Sums of squares for the gap of a 4-state chain with a matrix-product ground state

On an infinite chain with the states |0⟩, |1⟩, |2⟩, |3⟩, Ω has amplitudes ⋯A(s₁)A(s₂)⋯, where
A(0) = [[0,2], [0,−1]]
A(1) = [[0,2], [2,−2]]
A(2) = [[1,1], [−1,2]]
A(3) = [[1,−1], [2,−1]]
In H = Σhᵢ, each h projects 2 adjacent sites on the kernel of their density matrix in Ω. Bound the bulk gap Δ.

All bounds are rounded outwards (lower ones down, upper ones up). The percentage width comes from the printed bounds, as does the percentage after “at least”, which is rounded down.

The entries of A(s₁)A(s₂) give the 2-site states that occur in Ω:
(1,1): 4|01⟩ − 2|02⟩ + 4|03⟩ + 4|11⟩ − 2|12⟩ + 4|13⟩ + 2|21⟩ + 3|23⟩ − 2|31⟩ + 2|32⟩ − |33⟩
(1,2): −2|00⟩ − 4|01⟩ + 4|02⟩ − 2|03⟩ − 2|10⟩ − 4|11⟩ + 4|12⟩ − 2|13⟩ + |20⟩ + 3|22⟩ − 2|23⟩ + 3|30⟩ + 4|31⟩ − |32⟩
(2,1): −2|01⟩ + |02⟩ − 2|03⟩ − 4|11⟩ + 4|12⟩ − 2|13⟩ + 4|21⟩ − 3|22⟩ + 3|23⟩ − 2|31⟩ + 3|32⟩
(2,2): |00⟩ + 2|01⟩ − 2|02⟩ + |03⟩ + 6|10⟩ + 8|11⟩ − 2|12⟩ − 4|20⟩ − 6|21⟩ + 3|22⟩ − |23⟩ + 5|30⟩ + 6|31⟩ − |33⟩
They span 4 of 16 dimensions. Products of length 1 span all 2×2 matrices and 2 sites have exactly 4 zero-energy states. So on any longer stretch those differ only by their end indices, and Ω is the infinite chain's only one. The range of h is the orthogonal complement, spanned by these vectors:
|00⟩ − |01⟩ + |03⟩
|00⟩ + |02⟩ − |20⟩ + |22⟩ − |31⟩
|00⟩ + |01⟩ + |02⟩ + |20⟩ − |22⟩ + |31⟩
|00⟩ + |01⟩ + |03⟩ − |11⟩ + |12⟩ − |21⟩
|01⟩ + |02⟩ + |10⟩ + |21⟩ − |23⟩ + |33⟩
|01⟩ − |13⟩ + |20⟩ − |23⟩ + |32⟩ − |33⟩
|02⟩ + |10⟩ + |11⟩ + |12⟩ + |20⟩ − |31⟩ − |32⟩
|03⟩ + |10⟩ − |11⟩ + |20⟩ − |21⟩ + |30⟩ − |31⟩
|00⟩ + |02⟩ − |10⟩ + |11⟩ + |12⟩ − |21⟩ − |30⟩ + |32⟩
|00⟩ − |03⟩ − |10⟩ + |13⟩ − |20⟩ − |23⟩ + |32⟩ − |33⟩
|00⟩ − |03⟩ − |10⟩ − |12⟩ + 2|30⟩ − |31⟩
|00⟩ + |01⟩ − |02⟩ − |03⟩ − |11⟩ + 2|22⟩ + |23⟩ + |33⟩

The transfer map E(X) = ΣA(s)XA(s)ᵀ is [[2,0,0,10], [1,1,1,−3], [1,1,1,−3], [9,−8,−8,10]] on X₁₁,X₁₂,X₂₁,X₂₂. From x(x − 18)(x² + 4x − 22) = 0 its top eigenvalue is λ = 18, with left eigenvector L = [[1,−1], [−1,2]] and right R = [[80,−19], [−19,128]]. The next in modulus is −7.10, so the correlation length is 1.07.

One site has density matrix [[1280,1944,−773,223], [1944,3656,−1808,926], [−773,−1808,1192,−690], [223,926,−690,604]]/6732. A single mode Σₓe^(ikx)(Oₓ − ⟨O⟩)Ω is orthogonal to Ω, so Δ is at most its energy f/S, where f and S are the Fourier sums over all x of ⟨O₀†HOₓ⟩ and of the connected Cₓ = ⟨O₀†Oₓ⟩. Cₓ and S come from unrounded values. The 9 best distinct bounds from the |s⟩⟨t|, with k the best multiple of π/2 or π/3 for each O:
O | ⟨O⟩ | C₀, C₁, C₂ | f | k | S | Δ ≤
|0⟩⟨0| | 0.190 | 0.154, −0.0256, 0.00962 | 0.1989 − 0.002507 cos k | π | 0.2372 | 0.850
|0⟩⟨1| | 54/187 | 0.460, −0.0106, 0.0129 | 0.622 + 0.0390 cos k | π | 0.521 | 1.12
|1⟩⟨0| | 54/187 | 0.107, −0.0106, 0.0129 | 0.1536 − 0.003953 cos k | π | 0.1683 | 0.937
|1⟩⟨3| | 0.138 | 0.0708, −0.00829, 0.0113 | 0.090484 + 0.00013235 cos k | π | 0.12464 | 0.725
|2⟩⟨0| | −0.115 | 0.177, 0.0299, 0.00147 | 0.19793 − 0.0012647 cos k | 0 | 0.24065 | 0.818
|2⟩⟨1| | −0.269 | 0.471, 0.00960, 0.00547 | 0.631 − 0.0604 cos k | 0 | 0.500 | 1.15
|3⟩⟨1| | 0.138 | 0.524, −0.00829, 0.0113 | 0.6675 + 0.01420 cos k | π | 0.5780 | 1.14
|3⟩⟨2| | −0.102 | 0.167, −0.00319, 0.00438 | 0.195 + 0.00184 cos k | π | 0.187 | 1.04
|3⟩⟨3| | 0.0897 | 0.0817, −0.00496, 0.00714 | 0.08537 − 0.002230 cos k | π | 0.1127 | 0.778
Optimizing a plane wave of one tensor B that replaces the A's on 1, 2, 3, 4 sites (12, 48, 192, 768 parameters, 3 s) gives Δ ≤ 0.0995, 0.0985, 0.0983, 0.0982 at k = π.

Lower bounds. Let εₘ be the least nonzero level of m consecutive terms with open ends. Terms more than 1 apart commute, so their products are ≥ 0, and ‖h‖ ≤ 1. Squaring the block and adding its translates, as Knabe did, then gives Δ ≥ (mεₘ − 1)/(m − 1), which no length below makes positive. More flexibly, a semidefinite program makes Σᵢⱼhᵢhⱼ/(m − |i − j|) − γΣhᵢ/m + Y⊗1 − 1⊗Y ≥ 0 on the block, where Y acts on the excited states of m − 1 terms, within each class of strings that they connect. Over all translates Y cancels and only distant products are missing, so H² ≥ γH and Δ ≥ γ.
m | largest matrix | εₘ ≥ | unknowns in Y | γ | seconds
2 | 64 | 0.1550 | 78 | fails (≈ −0.063) | 0.05
3 | 256 | 0.1474 | 1830 | 0.0888 | 4

What mattered at m = 3. Each version of that inequality is limited by a worst block state (uncertified), whose products at distance 0, 1, … add up to about the best γ, in units of its energy. With Y = 0 it has 32, 50, 18% of its energy on successive terms, whereas Y forces equal shares.
version | products by distance | γ
Y = 0 | 1.000, −1.280, 0.008 | none
no products beyond distance 1 | 1.000, −1.001 | none
full | 1.0000, −0.9213, 0.0101 | 0.0888

So 0.0888 ≤ Δ ≤ 0.0982, a width of 9.6% of the upper bound. The level ε₃ exceeds Δ by at least 50%. A ring of 7 sites has gap 0.117 (uncertified), but these bounds are for the infinite chain.